He₂³⁺ at a bond length of 4, lowest πg state: a lower bound from the local energy, built term by term

An electron moves around two fixed nuclei on the z axis: A, of charge 2, at z = −2, and B, of charge 2, at z = 2. Its distances are a from A and b from B. E is the lowest level with angular momentum 1 about the z axis that is odd in z. In atomic units, without the constant Coulomb energy between A and B,
  H = −∇²/2 + V, with V = −2/a − 2/b.
A large variational calculation gives E ≈ −0.877566 (computed), and the continuum for this symmetry starts at 0. The task is to prove a lower bound without a basis set.

Use the prolate spheroidal coordinates λ = (a + b)/4 and μ = (a − b)/4, and let p = λ² − μ², so that λ ≥ 1, −1 ≤ μ ≤ 1 and V = −2λ/p. The lowest state is unique and has no nodes beyond those that its symmetry forces, so it is χ times a function of λ and μ that is even in μ, where χ = (x + iy)z. As ∇²χ = 0, ∇²(χf) = χΔf, where Δf = ∇²f + 2∇χ·∇f/χ. Then
  |∇λ|² = (λ² − 1)/(4p), |∇μ|² = (1 − μ²)/(4p), ∇λ·∇μ = 0, Δλ = 3λ/(2p) − 1/(2λp), Δμ = 1/(2μp) − 3μ/(2p).

The local energy of φ = χ exp(−S) is
  W = Hφ/φ = V + ΔS/2 − |∇S|²/2.
For any state ψ of this form, integration by parts gives ⟨ψ|H − W|ψ⟩ = ∫|∇ψ − ψ∇φ/φ|²/2 ≥ 0, so E ≥ inf W (Barta's inequality). Here S must be finite inside the region. It may have cusps, but no kink across a surface, which would add a delta function to W. W is concave in the coefficients of S, so optimizing them is a convex problem with one constraint for each configuration, and only a few constraints are active. Adding a multiple of f to S changes W at the rate Δf/2 − ∇S·∇f. It can raise the best bound by at most its coefficient times the sum of these rates, weighted by the active constraints' Lagrange multipliers. Limits are for ε → 0⁺. Where W diverges, the constraint is that its leading coefficient is not negative, and the rates are those of that coefficient. The rates use the printed coefficients. Multipliers and optimized values are only computed. The multipliers add up to 1, apart from those where W diverges, and negligible ones are left out. “Proved” means that W ≥ the bound, with its denominators cleared, was verified rigorously for all configurations by Bernstein subdivision. Proved bounds are rounded down, and the gaps and their percentages come from the bounds and E as printed.

Start with S = αλ, for which
  W = −α/(4λp) − α²(λ² − 1)/(8p) + (3α − 8)λ/(4p).
With α = 4, E ≥ −2 is proved, which leaves a gap of 1.1 to the computed E.
At the optimum, the active constraints are:
  (1) λ = 1/ε + 1, μ = 0 (far away, in the midplane): W → −α²/8, multiplier 1
  (2) λ = 1 + ε, μ = 1 (at B): εW → α/4 − 1, multiplier 4

Each new term comes from a scan of simple ones, with constants sized from the variational wave function. Every candidate in turn is added, with all the coefficients roughly optimized, and one is picked by how much of the gap it closes, with a penalty for a long Δf. The other candidates shown are sampled afterwards, favouring those that gain, but leaving out any that beat it or nearly tie. Pairs of the candidates shown are tried too, though some may be skipped. A pair is kept only if it looks clearly better than those tried that include the term picked and have no tiny coefficient. The search also tries dropping a term that it added earlier, or changing any constant in it. These tries are reported only when they are adopted.

Round 1. About 17 candidates are tried for a term βf, including these:
  f = μ², Δf = (3 − 7μ²)/(2p).
  f = 1/λ, Δf = −1/(λp).
  f = λμ², Δf = (3λ − μ²/λ − 4λμ²)/(2p).
  f = ln(λ), Δf = (5 − 1/λ²)/(4p).
  f = ln(0.5 + λ), Δf = (−2/(λ(0.5 + λ)) + 6λ/(0.5 + λ) − (λ² − 1)/(0.5 + λ)²)/(4p).
  f = ln(3 − μ²), Δf = (2(7μ² − 3)/(3 − μ²) + 4(μ⁴ − μ²)/(3 − μ²)²)/(4p).
  f = λ/(2 + λ), Δf = −2(1 − 3λ² − λ³)/(λ(2 + λ)³(λ² − μ²)).
With all the coefficients optimized again:
  f | rates at (1), (2) | weighted sum | best β | bound
  μ² | 0, −0.5 | −2 | −0.59 | −1.05
  1/λ | 0, −0.25 | −1 | −0.87 | −1.36
  λμ² | 0, −0.25 | −1 | −0.86 | −1.28
  ln(λ) | 0, 0.25 | 1 | 0.83 | −1.32
  ln(0.5 + λ) | 0, 0.17 | 0.68 | 1.7 | −1.33
  ln(3 − μ²) | 0, 0.25 | 1 | 1.5 | −1.07
  λ/(2 + λ) | 0, 0.056 | 0.22 | 4.6 | −1.33
Keep μ², so that S = αλ + βμ².
With β = −0.6 and α = 2.9, E ≥ −1.052 is proved, which leaves a gap of 0.17.
At the optimum, the active constraints are:
  (1) λ = 1/ε + 1, μ = 1 (far away, on the axis, on the side of B): W → −α²/8, multiplier 0.59
  (2) λ = 1, μ = 0.72 (between A and B, 0.56 from B): W = −0.2592β² + 625α/602 − 393β/1204 − 1250/301, multiplier 0.41
Constraint (1) lies on λ = 1/ε + 1, where
  W → −α²/8.

Round 2. About 16 candidates are tried for a term γf, including these:
  f = ln(λ).
  f = λμ².
  f = ln(5 + λ + μ) + ln(5 + λ − μ), Δf = (−2/(λ(5 + λ + μ)) + 2/(μ(5 + λ + μ)) + 6(λ − μ)/(5 + λ + μ) + (μ² − λ²)/(5 + λ + μ)² − 2/(λ(5 + λ − μ)) − 2/(μ(5 + λ − μ)) + 6(λ + μ)/(5 + λ − μ) + (μ² − λ²)/(5 + λ − μ)²)/(4p).
  f = μ⁶, Δf = 3(7μ⁴ − 11μ⁶)/(2p).
One more from the sample is left out, because its weighted sum of rates is unreliable.
With all the coefficients optimized again:
  f | rates at (1), (2) | weighted sum | best γ | bound
  ln(λ) | 0, 1.0 | 0.41 | 0.57 | −0.884
  λμ² | −0.73, 0.52 | −0.22 | no gain (meaning under about 1% of what is left to gain)
  ln(5 + λ + μ) + ln(5 + λ − μ) | 0, 0.35 | 0.14 | 6.5 | −0.897
  μ⁶ | 0, 0.79 | 0.32 | 0.017 | −1.042
Keep ln(λ), so that S = αλ + βμ² + γ ln(λ).
With γ = 0.57, β = −0.5 and α = 2.484, E ≥ −0.8843 is proved, which leaves a gap of 0.0067.
At the optimum, the active constraints are:
  (1) λ = 1.7, μ = 0.71 (2.0 from B): multiplier 0.92
  (2) λ = 1, μ = 0.71 (between A and B, 0.58 from B): multiplier 0.08
Constraint (2) lies on λ = 1, where
  W = β/4 − β²μ²/2 + (α + β + γ − 4)/(2(1 − μ²)) − 3βμ²/(2(1 − μ²)).

Round 3. About 8 candidates are tried for a term δf, including these:
  f = ln(3 − μ²).
  f = μ⁶.
  f = 1/λ.
  f = λμ².
With all the coefficients optimized again:
  f | rates at (1), (2) | weighted sum | best δ | bound
  ln(3 − μ²) | −0.0072, −0.035 | −0.0094 | −0.28 | −0.8813
  μ⁶ | 0.16, 0.75 | 0.21 | 0.012 | −0.8818
  1/λ | 0.070, −1.0 | −0.016 | −0.23 | −0.8816
  λμ² | −0.048, 0.49 | −0.0050 | no gain
Keep ln(3 − μ²), so that S = αλ + βμ² + γ ln(λ) + δ ln(3 − μ²).
With δ = −0.28, γ = 0.57, β = −0.617 and α = 2.476, E ≥ −0.8814 is proved, which leaves a gap of 0.0038.
At the optimum, the active constraints are:
  (1) λ = 1.7, μ = 0.64 (2.1 from B): multiplier 0.95
  (2) λ = 1, μ = 0.64 (between A and B, 0.72 from B): multiplier 0.05
  (3) λ = 1 + ε, μ = 1 (at B): εW → α/4 − β/2 + γ/4 + δ/4 − 1, multiplier 0.15

Round 4. About 6 candidates are tried for a term ηf, including these:
  f = ln(1.2 − μ²), Δf = (2(7μ² − 3)/(1.2 − μ²) + 4(μ⁴ − μ²)/(1.2 − μ²)²)/(4p).
  f = 1/λ.
  f = λμ².
  f = μ⁶.
  f = ln(0.5 + λ + μ) + ln(0.5 + λ − μ), Δf = (−2/(λ(0.5 + λ + μ)) + 2/(μ(0.5 + λ + μ)) + 6(λ − μ)/(0.5 + λ + μ) + (μ² − λ²)/(0.5 + λ + μ)² − 2/(λ(0.5 + λ − μ)) − 2/(μ(0.5 + λ − μ)) + 6(λ + μ)/(0.5 + λ − μ) + (μ² − λ²)/(0.5 + λ − μ)²)/(4p).
With all the coefficients optimized again:
  f | rates at (1), (2), (3) | weighted sum | best η | bound
  ln(1.2 − μ²) | −0.16, −0.66, 2.5 | 0.19 | 0.010 | −0.8806
  1/λ | 0.067, −0.85, −0.25 | −0.016 | −0.23 | −0.8787
  λμ² | 0.074, 0.61, −0.25 | 0.063 | no gain
  μ⁶ | 0.15, 0.64, −1.5 | −0.051 | −0.018 | −0.8805
  ln(0.5 + λ + μ) + ln(0.5 + λ − μ) | −0.15, 1.2, 1 | 0.068 | no gain
Keep 1/λ, so that S = αλ + βμ² + γ ln(λ) + δ ln(3 − μ²) + η/λ.
With η = −0.23, δ = −0.28, γ = 0.216, β = −0.616 and α = 2.6068, E ≥ −0.87875 is proved, which leaves a gap of 0.0012.
At the optimum, the active constraints are:
  (1) λ = 1.96, μ = 0.64 (2.6 from B): multiplier 0.401
  (2) λ = 1.26, μ = 0.64 (1.2 from B): multiplier 0.41
  (3) λ = 2, μ = 1 (on the axis, 2.0 from B): multiplier 0.18
  (4) λ = 1.26, μ = 1 (on the axis, 0.52 from B): multiplier 0.009
Constraint (3) lies on μ = 1, where
  W = η/(4λ³) − γ/(8λ²) + η/(4λ³(λ² − 1)) − γ/(4λ²(λ² − 1)) − (α + 3η)/(4λ(λ² − 1)) − (4β − 3γ − 2δ)/(4(λ² − 1)) + (3α − 8)λ/(4(λ² − 1)) − (η/λ² − γ/λ − α)²/8.

Round 5. About 5 candidates are tried for a term ζf, including these:
  f = λμ².
  f = ln(2 + λ + μ) + ln(2 + λ − μ), Δf = (−2/(λ(2 + λ + μ)) + 2/(μ(2 + λ + μ)) + 6(λ − μ)/(2 + λ + μ) + (μ² − λ²)/(2 + λ + μ)² − 2/(λ(2 + λ − μ)) − 2/(μ(2 + λ − μ)) + 6(λ + μ)/(2 + λ − μ) + (μ² − λ²)/(2 + λ − μ)²)/(4p).
  f = ln(1.2 − μ²).
  f = μ⁶.
With all the coefficients optimized again:
  f | rates at (1), (2), (3), (4) | weighted sum | best ζ | bound
  λμ² | 0.014, 0.28, −0.90, −1.6 | −0.056 | no gain
  ln(2 + λ + μ) + ln(2 + λ − μ) | −0.113, 0.145, −0.122, 0.511 | −0.0032 | no gain
  ln(1.2 − μ²) | −0.11, −0.33, 1.7, 8.5 | 0.20 | 0.010 | −0.87805
  μ⁶ | 0.11, 0.32, −1, −5.1 | −0.051 | −0.018 | −0.87792
Keep μ⁶, so that S = αλ + βμ² + γ ln(λ) + δ ln(3 − μ²) + η/λ + ζμ⁶.
With ζ = −0.018, η = −0.23, δ = −0.671, γ = 0.216, β = −0.7584 and α = 2.6049, E ≥ −0.87794 is proved, which leaves a gap of 0.00037.

In all, S = 2.6049λ − 0.7584μ² + 0.216 ln(λ) − 0.671 ln(3 − μ²) − 0.23/λ − 0.018μ⁶
gives E ≥ −0.87794. The gap is 0.033% of the first one, and 0.043% of the binding energy. Optimized, all the terms give −0.87792, and leaving out one that was added earlier would give:
  without μ²: −0.8821
  without ln(λ): −0.8810
  without ln(3 − μ²): −0.87928
  without 1/λ: −0.8805